Lehmann's bounds on two ¹Σ⁺ levels of LiHeH₂⁵⁺ (line with spacings R, 3R/2 and R, R = 1.25 bohr)

Two electrons move in the continuum around fixed nuclei: Li, H(1), He and H(2) lie on a line in that order, with spacings R, 3R/2 and R, where R = 1.25. In atomic units Ĥ = h₁ + h₂ + 1/r₁₂, with h = −∇²/2 − 3/r_Li − 1/r_H(1) − 2/r_He − 1/r_H(2). Energies omit the nuclear repulsion, 2/1.25 + 3/1.25 + 2/1.875 + 1/3.125 + 6/3.125 + 3/4.375 ≈ 7.992. The point group is C∞v, of whose rotations about the z axis only multiples of 45° are used to sort the states. In the sector ¹Σ⁺ (totally symmetric), the levels are E₀ ≤ E₁ ≤ …, with each multiplet counted once. Enclose the lowest few together.

Energy bounds are rounded outwards (lower ones and ρ down, upper ones up), and certified gaps are rounded up. The height above E₀ and its percentage come from the printed bounds.

The states of h below −1.24 are counted by the eigenvalues above 1 of its Birman–Schwinger kernel. Expanding that in 2024 Sturmians, with a bound on the rest, shows that eigenvalue number 25 is at most 0.973, so there are only 24: 10×σ + 5×π + 2×δ. Gaussian orbitals |i⟩ approximate those, and 4×σ + 3×π more allow for correlation. Bounds on their residuals prove h ≥ Σ eᵢ|i⟩⟨i| − 1.24(1 − P), where P projects on all 34. These are the main ones used below, with their radius about the centre of charge, their mean inverse distance from each kind of centre (which shows where they sit) and their e:

orbital | √⟨r²⟩ | ⟨1/r_Li⟩ | ⟨1/r_H(1)⟩ | ⟨1/r_He⟩ | ⟨1/r_H(2)⟩ | e
1σ | 1.74 | 2.97 | 0.85 | 0.33 | 0.23 | −6.201
2σ | 1.62 | 0.35 | 0.59 | 1.95 | 0.79 | −4.317
3σ | 1.33 | 0.85 | 1.41 | 0.65 | 0.41 | −3.492
4σ | 2.6 | 0.37 | 0.49 | 0.80 | 1.16 | −2.465
5σ | 2.7 | 0.77 | 0.52 | 0.32 | 0.24 | −2.298
6σ | 2.5 | 0.48 | 0.50 | 0.65 | 0.41 | −1.963

Without repulsion a configuration has its bare energy, the sum of its e. A state with an electron outside P is only known to lie above −6.201 − 1.24 = −7.441, a ceiling on every bound from these orbitals. Bazley's projection restores part of the repulsion: by Cauchy–Schwarz, 1/r₁₂ is at least the operator that is (Q r₁₂ Q)⁻¹ on a set Q of configurations and 0 elsewhere, so that replacement lowers every level.

Alone in Q, a configuration is lifted by 1/⟨r₁₂⟩, which is less than its true ⟨1/r₁₂⟩, while the others stay at their bare energies. The lowest few are:

sector | configuration | bare | ⟨r₁₂⟩ | bare + 1/⟨r₁₂⟩ | ⟨1/r₁₂⟩
¹Σ⁺ | (1σ)² | −6.201 − 6.201 = −12.402 | 0.7399 | −11.05 | 1.85
¹Σ⁺ | 1σ 2σ | −6.201 − 4.317 = −10.518 | 3.086 | −10.19 | 0.354
¹Σ⁺ | 1σ 3σ | −6.201 − 3.492 = −9.693 | 1.687 | −9.10 | 0.865
¹Σ⁺ | 1σ 4σ | −6.201 − 2.465 = −8.666 | 3.715 | −8.40 | 0.382
¹Σ⁺ | (2σ)² | −4.317 − 4.317 = −8.634 | 1.149 | −7.76 | 1.21
¹Σ⁺ | 1σ 5σ | −6.201 − 2.298 = −8.499 | 1.932 | −7.98 | 0.738
¹Σ⁺ | 1σ 6σ | −6.201 − 1.963 = −8.164 | 3.107 | −7.84 | 0.457

That projection supplies a ρ ≤ Eₙ. Take the lowest n Ritz functions ψ of K correlated Gaussians, with upper bounds λ and residuals r = (Ĥ − λ)ψ. If their matrix of (Ĥ − x)(Ĥ − ρ) has k negative eigenvalues, then at least k levels lie between x and ρ, so Eₙ₋ₖ > x. That is Lehmann's bound. Even with half its kinetic energy, h is certified to stay above −13. So with T the electrons' kinetic energy and any s > 0, Ĥ + c ≥ (T + s)/2 for c = 26 + s/2. Dividing the product by Ĥ + c gives a weighted bound, in which (ρ + c)μ takes the place of ‖r‖² when x is near λ, for a certified μ ≥ 2⟨r|(T + s)⁻¹|r⟩. For comparison, "one by one" estimates the gap from applying that to single functions from the top down, each taking as its ρ the better of the result for the level above and Bazley's bound on it.

¹Σ⁺ has 14·15/2 (σ⊗σ) + 8·9/2 (π⊗π) + 2·3/2 (δ⊗δ) = 144 configurations. With Q made from the lowest orbitals:

orbitals | size of Q | E₀ ≥ | E₁ ≥ | E₂ ≥
1 | 1 | −11.051 | −10.518 | −9.693
2 | 3 | −11.050 | −10.193 | −9.693
3 | 6 | −11.026 | −10.183 | −9.034
5 | 7 | −11.024 | −10.183 | −9.033
7 | 16 | −11.001 | −10.181 | −9.010
11 | 31 | −10.986 | −10.180 | −8.996
18 | 47 | −10.981 | −10.180 | −8.985
24 | 73 | −10.973 | −10.180 | −8.984
28 | 102 | −10.952 | −10.179 | −8.973
34 | 144 | −10.859 | −10.178 | −8.955

Take n = 2, ρ = −8.955, s = 5 and c = 28.5. In brackets is each Ritz value's gap to its weighted lower bound, with both rounded outwards:

K | λ₀ | λ₁ | seconds
8 | −10.598 (1.892) | −10.068 (2.338) | 0.4
16 | −10.682 (0.553) | −10.133 (0.945) | 0.8
32 | −10.701 (0.110) | −10.159 (0.210) | 1.8
64 | −10.704 (0.013) | −10.164 (0.032) | 4.4
128 | −10.7051 (0.0012) | −10.1650 (0.0034) | 15
256 | −10.70518 (0.00013) | −10.16516 (0.00027) | 54

At K = 256, the certified gaps compare with the estimates from the matrix's diagonal alone:

level | ‖r‖²/(ρ − λ) | unweighted gap | μ(ρ + c)/(ρ − λ) | weighted gap | one by one
E₀ | 0.495/1.75018 ≈ 0.28 | 0.29 | 1.03×10⁻⁵·19.545/1.75018 ≈ 0.00012 | 0.00013 | 0.00035
E₁ | 0.490/1.21016 ≈ 0.40 | 0.41 | 1.64×10⁻⁵·19.545/1.21016 ≈ 0.00026 | 0.00027 | 0.00026

level | leading configurations (uncertified) | best enclosure | height above E₀
E₀ | (1σ)² 95% | [−10.70531, −10.70518] | —
E₁ | 1σ 2σ 98% | [−10.16543, −10.16516] | [0.53975, 0.54015] (±0.037%)